Li²⁺ in a spherical cavity with a screening cloud and a Robin wall: Temple and Lehmann bounds

In atomic units, H = −½∇² − 3/r + 3 − (4/9)r² acts in the 3D continuum region r < 1.5, with ∂ψ/∂r = −ψ at r = 1.5. The terms after the first two are the potential of a uniform cloud of charge −3 that fills the ball. Enclose E, the lowest level with ℓ = 0. Levels are counted within that sector.

Bounds, including intermediate ones, are rounded outwards (lower ones down, upper ones up). Gaps and percentages come from the printed numbers.

If E < ρ ≤ E₂, the second level, then (H − E)(H − ρ) ≥ 0. That gives Temple's E ≥ ⟨H⟩ − variance/(ρ − ⟨H⟩) whenever ⟨H⟩ < ρ. A polynomial with one node whose local energy Hψ/ψ is proved to exceed 1.94 shows that E₂ does too. Rounding down, take ρ = 1.9.

Put r = 1.5x and write the radial function as f(x). On 0 < x < 1,
  Hf = [−2x f″ − 4f′ − (18 − 27x + 9x³)f]/(9x).
The measure is x² dx, and f needs f′(1) = −(3/2)f(1). The first four basis functions are
  f₁ = 5 − 3x,  Hf₁ = −(26/3)/x + 21 − 9x − 5x² + 3x³
  f₂ = 7x − 5x²,  Hf₂ = −(28/9)/x − 22/3 + 31x − 15x² − 7x³ + 5x⁴
  f₃ = 9x² − 7x³,  Hf₃ = −12 + (2/3)x + 41x² − 21x³ − 9x⁴ + 7x⁵
  f₄ = 11x³ − 9x⁴,  Hf₄ = −(88/3)x + 18x² + 51x³ − 27x⁴ − 11x⁵ + 9x⁶
i, j | ⟨fᵢ, fⱼ⟩ | ⟨fᵢ, Hfⱼ⟩ | ⟨Hfᵢ, Hfⱼ⟩
1, 1 | 79/30 | −31/35 | 15353/1260
1, 2 | 41/20 | 313/2520 | 8369/1080
2, 2 | 179/105 | 3337/3780 | 28264/4455
1, 3 | 5/3 | 59/140 | 6872/1485
2, 3 | 81/56 | 1411/1260 | 196193/35640
3, 3 | 319/252 | 659/462 | 524527/77220
1, 4 | 235/168 | 71/140 | 281773/83160
2, 4 | 5/4 | 8137/6930 | 8489251/1621620
3, 4 | 403/360 | 2861/1848 | 8484647/1081080
4, 4 | 499/495 | 104999/60060 | 2772221/270270

Alone, f₁ has ⟨H⟩ = −186/553 ≈ −0.34 and variance 4.514. Subtracting 4.514/2.24 ≈ 2.02 gives E ≥ −2.36.
The 2×2 secular equation 72828ε² − 77612ε − 202537 = 0 has roots −1.2178 and 2.2836 (rounded up), so E ≤ −1.2178. Lehmann's vector, which maximizes the Temple bound, is near
  f = f₂ = 7x − 5x²,
  Hf = −(28/9)/x − 22/3 + 31x − 15x² − 7x³ + 5x⁴,
with ⟨H⟩ = 3337/6444 ≈ 0.518 and variance 3.453. Subtracting 3.453/1.382 ≈ 2.499 gives E ≥ −1.99.
The 3×3 secular equation 148698ε³ − 1530404ε² + 41153ε + 4753554 = 0 has roots −1.6261, 1.9776 and 9.9407 (rounded up), so E ≤ −1.6261. Lehmann's vector is near
  f = f₁ − 3f₂ + f₃ = 5 − 24x + 24x² − 7x³,
  Hf = (2/3)/x + 31 − (304/3)x + 81x² + 3x³ − 24x⁴ + 7x⁵,
with ⟨H⟩ = 12921/11066 ≈ 1.1676 and variance 2.2740. Subtracting 2.2740/0.7324 ≈ 3.10 gives E ≥ −1.94.
The 4×4 secular equation ε⁴ − 33.8924ε³ + 239.013ε² + 56.0647ε − 782.069 ≈ 0 has roots −1.7109, 1.9512, 9.8369 and 23.816 (rounded up), so E ≤ −1.7109. Lehmann's vector is near
  f = 3f₁ − 6f₂ + 9f₃ − 4f₄ = 15 − 51x + 111x² − 107x³ + 36x⁴,
  Hf = −(22/3)/x − 1 − (269/3)x + 372x² − 342x³ − 3x⁴ + 107x⁵ − 36x⁶,
with ⟨H⟩ ≈ −0.274 and variance 3.450. Subtracting 3.450/2.174 ≈ 1.587 gives E ≥ −1.87.

More polynomials close the gap, which is given relative to Δ = E₂ − E ≈ 3.67:
functions | Ritz upper | Temple with Ritz's vector | Lehmann lower | gap/Δ | seconds
1 | −0.3 | −2.4 | −2.4 | 0.57 | 0.002
2 | −1.21 | −3.99 | −1.99 | 0.21 | 0.002
3 | −1.62 | −2.93 | −1.91 | 0.079 | 0.004
4 | −1.71 | −1.95 | −1.85 | 0.038 | 0.005
6 | −1.71943 | −1.72063 | −1.72010 | 1.8e-4 | 0.008
8 | −1.71945143 | −1.71945244 | −1.71945189 | 1.3e-7 | 0.01
11 | −1.7194514372757 | −1.7194514372765 | −1.7194514372761 | 1.1e-13 | 0.02

At ρ = 1.9, raising the lower bound from −1.85 to −1.7194514372761 closes 93% of the 4-function gap.

The sector's lowest level of H + g/r is concave in g, with slope ⟨1/r⟩. Local-energy bounds put it above −1.445 at g = 0.1, above −2.007 at g = −0.1 and below −1.719 at g = 0. The two chords give 2.74 ≤ ⟨1/r⟩ ≤ 2.88.